A particle in a floor plan of 14 rectangles

· · A · · ·
· B C · · ·
· · D E F G
H I J · · ·
K L · · · ·
M N · · · ·

The columns are 1, 2, 2, 3, 4 and 1 wide, and the rows, from the top, 4, 1, 1, 2, 2 and 3 high. Bound the lowest eigenvalue λ of the continuum −∇² in the lettered region, with ψ = 0 on its walls. How much does λ rise when one rectangle is removed?

Bounds, including those on each rise, are rounded outwards (lower ones down, upper ones up). Gaps and rises come from the printed bounds.

Enlarging the region lowers λ, so the enclosing 13×13 box gives λ ≥ π²(1/169 + 1/169) ≥ 0.1168. Rounding it into a disc of the same area 47 also lowers it (Faber–Krahn), so λ ≥ 2.4048²π/47 ≥ 0.3865. Along a wall-to-wall chord of length ℓ, the kinetic energy is at least π²/ℓ² per unit probability. Summed over the axis-parallel chords through a point, 1/ℓ² is 1/100 + 1/64 = 41/1600 in D; 1/64 + 1/25 = 89/1600 in J; 1/49 + 1/25 = 74/1225 in H and I; 1/64 + 1/16 = 5/64 in C; 1/49 + 1/9 = 58/441 in K, L, M and N; 1/64 + 1/4 = 17/64 in A; and no less in B, E, F and G. So λ ≥ 41π²/1600 ≥ 0.2529.

The inscribed 3×7 rectangle HIKLMN gives λ ≤ 58π²/441 ≤ 1.299. A better trial state mixes the normalized ground states of two rectangles, each extended by zero: u₁ on HIKLMN (3×7, level 1.299) and u₂ on HIJ (5×2, level 2.863). Where they overlap, (∫uᵢuⱼ, ∫∇uᵢ·∇uⱼ) is (0.212, 0.127) for u₁u₂. These are rounded to the safe side, and ψ = 10u₁ + u₂ has ∫ψ² ≥ 105.24 and ∫|∇ψ|² ≤ 135.303, so λ ≤ 1.286.

Hersch's method gives each shared edge its own number p, and adds p∫ψ² over that edge to the energy on one side and −p∫ψ² on the other, which changes nothing in total. Each rectangle then separates into intervals with these Robin coefficients at their ends (∞ at walls), and λ is at least the lowest rectangle's level. The table gives each interval's two coefficients and its ground state, with rounded constants and coordinates measured within the rectangle, and adds up the exact levels, each rounded down.

rectangle | x ends: ground state | y ends: ground state | level ≥
A | (∞, ∞): sin(πx/2) | (−1.13, ∞): sinh(1.13(4−y)) | 2.467 − 1.277 = 1.190
B | (∞, −2.94): sinh(2.94x) | (∞, ∞): sin(πy) | −8.644 + 9.869 = 1.225
C | (2.94, ∞): sin(1.35(2−x)) | (−0.86, 1.13): sinh(0.804(1−y) + 0.89) | 1.835 − 0.647 = 1.188
D | (∞, 2.94): sin(1.35x) | (−0.81, 0.86): sinh(0.798(1−y) + 1.6) | 1.835 − 0.637 = 1.198
E | (−2.94, 2.94): exp(−2.94x) | (∞, ∞): sin(πy) | −8.644 + 9.869 = 1.225
F | (−2.94, 2.96): sinh(2.94(4−x) + 2.8) | (∞, ∞): sin(πy) | −8.644 + 9.869 = 1.225
G | (−2.96, ∞): sinh(2.94(1−x)) | (∞, ∞): sin(πy) | −8.665 + 9.869 = 1.204
H | (∞, −0.68): sin(0.949x) | (−0.28, ∞): sin(0.550(2−y)) | 0.900 + 0.302 = 1.202
I | (0.68, 0.52): cos(0.703x − 0.77) | (0.08, ∞): sin(0.833(2−y)) | 0.494 + 0.694 = 1.188
J | (−0.52, ∞): sinh(0.174(2−x)) | (∞, 0.81): sin(1.10y) | −0.031 + 1.214 = 1.183
K | (∞, −0.67): sin(0.963x) | (0.29, 0.28): cos(0.510y − 0.52) | 0.927 + 0.259 = 1.186
L | (0.67, ∞): sin(1.07(2−x)) | (0.22, −0.08): cos(0.219y − 0.79) | 1.136 + 0.047 = 1.183
M | (∞, −0.58): sin(1.08x) | (∞, −0.29): sin(0.205y) | 1.159 + 0.042 = 1.201
N | (0.58, ∞): sin(1.04(2−x)) | (∞, −0.22): sin(0.325y) | 1.081 + 0.105 = 1.186

Hence λ ≥ 1.183, set by J and L. Subdividing tightens this. Each row below uses the optimal p on its grid for the lower bound, and Rayleigh–Ritz with piecewise biquadratic functions for the upper one. Graded parts grow as 1:3:5:… from both ends.

parts per side | numbers p | functions | lower | upper | gap/upper | time
1 | 15 | 31 | 1.187 | 1.271 | 6.6% | 7 ms
2 equal | 86 | 173 | 1.228 | 1.260 | 2.5% | 40 ms
4 equal | 396 | 793 | 1.243 | 1.257 | 1.1% | 60 ms
8 equal | 1688 | 3377 | 1.2504 | 1.2557 | 0.42% | 0.2 s
8 graded | 1688 | 3377 | 1.2526 | 1.2553 | 0.22% | 0.2 s
16 graded | 6960 | 13921 | 1.25443 | 1.25519 | 0.061% | 0.7 s

The certificate's 1.183 closes 92% of the gap between Faber–Krahn's 0.3865 and the upper bound 1.25519.

Removing a rectangle can only raise λ. The same method encloses the new level, here for seven of the rectangles, favouring the well-occupied ones, beside the (uncertified) probability that each held before. Rises are measured from [1.25443, 1.25519].

removed | probability | lower | upper | rise
A | <0.1% | 1.254 | 1.256 | at most 0.13%
D, which cuts off ABC and EFG | 0.1% | 1.258 | 1.260 | 0.22% to 0.45%
H | 3.1% | 1.419 | 1.421 | 13% to 14%
I, which cuts off HKLMN | 18% | 1.486 | 1.487 | 18% to 19%
K | 9.4% | 1.855 | 1.863 | 47% to 49%
L | 40% | 2.170 | 2.172 | 72% to 74%
N | 23% | 1.528 | 1.533 | 21% to 23%